Diffusion coefficient of crowding-limited Kawasaki dynamics of a lattice gas with nearest-neighbour attraction

Each site of an infinite chain is empty (0) or holds a particle (1). Strings of adjacent sites change at these rates:
0100 ⇌ 0010: 1 both ways
0101 ⇌ 0011: 1/2 forward, 1/8 back
1100 ⇌ 1010: 1/8 forward, 1/2 back
1101 ⇌ 1011: 1/16 both ways
The equilibrium is a Markov chain along the line, in which 1 follows 0 with probability 1/3 and 0 follows 1 with probability 1/3. Particles are conserved, so there is no gap: if nothing else is conserved, hydrodynamics predicts that a wave of small wave number k relaxes at the rate Dk². Bound the Green–Kubo coefficient D.

Bounds are rounded outwards (lower ones down, upper ones up). Percentages come from the printed bounds, and the one after “at least” is rounded down.

The density is 1/2, and the particle number's variance per site is χ = (1/4)(4/3)/(2/3) = 1/2. By the Varadhan–Spohn formula, Dχ is the infimum of ΣPc(d + δG)². The sum is over the forward moves, of probability P, rate c and particle displacement d, and δG is the change in any weighted count G of local patterns. G = 0 gives Dχ ≤ (1/27) + (1/54)(1/2) + (2/27)(1/8) + (1/27)(1/16) = 25/432, so D ≤ 25/216.

Upper bounds. Let N count a pattern, with * for any site. Scaling one count optimally removes b²/A, where b = ΣPc·d·δG and A = ΣPc·δG². For G = N(1*11) − N(11*1), the flux Pc, in units of 1/34992, splits by (d, δG) as (1, −1): 392, (1, 0): 1057, (1, 1): 508, (1, 2): 68. The distinct gains from a pattern of up to 4 sites that contains no 0, alone or less its mirror image:
G | b | A | D ≤
N(1*11) | 7/1944 | 95/5832 | 0.1142
N(1*11) − N(11*1) | 7/972 | 293/8748 | 0.1127

Lower bounds. Take other reversible rates a, of either sign, on the same moves, such that forward minus backward rates in a window equal h(window less its last site) − h(window less its first). Then ΣPa·δG = 0 for every G, and Cauchy–Schwarz gives Dχ ≥ (ΣPad)²/Σ(Pa²/c).
With each rule padded to 4 sites, take a = 14 for 0100→0010, 12 for 0101→0011, 3 for 1100→1010, 1 for 1101→1011. Then h = 14[*1*] − 11[*11] + 2[1*1] − 11[11*] + 9[111], where brackets test a pattern. So Dχ ≥ (1)²/(500/27), and D ≥ 0.108.
With each rule padded to 6 sites, take a = 40 for 001000→000100, 38 for 001001→000101, 38 for 101000→100100, 36 for 101001→100101, 28 for 001010→000110, 32 for 001011→000111, 20 for 101010→100110, 24 for 101011→100111, 7 for 011000→010100, 5 for 011001→010101, 8 for 111000→110100, 6 for 111001→110101, 1 for 011010→010110, 2 for 011011→010111, 2 for 111010→110110, 3 for 111011→110111. Then h = 40[**1**] − 2[**1*1] − 33[**11*] + 3[**111] + 2[*1**1] + 10[*1*1*] − 6[*1*11] − 33[*11**] + 24[*111*] + 3[*1111] + 2[1**1*] − 2[1*1**] − 6[1*1*1] + 6[1*111] − 6[11*1*] + 3[11*11] + 3[111**] + 6[111*1] + 3[1111*] − 9[11111]. So Dχ ≥ (23/9)²/(9584/81), and D ≥ 0.1103.

Optimizing over all patterns, or all such rates, within a window:
sites | independent choices of a | D ≥ | D ≤ | seconds
2 | – | – | 0.1158 | <0.01
3 | – | – | 0.1158 | <0.01
4 | 2 | 0.1080 | 0.11265 | <0.01
5 | – | – | 0.11206 | 0.01
6 | 4 | 0.1103 | 0.11191 | 0.04
7 | – | – | 0.11186 | 0.2
8 | 10 | 0.11144 | 0.11184 | 0.7
10 | 32 | 0.11169 | – | 1

So 0.11169 ≤ D ≤ 0.11184, a width of 0.13% of the upper bound. The uncorrelated estimate G = 0 is too high by at least 3.4%.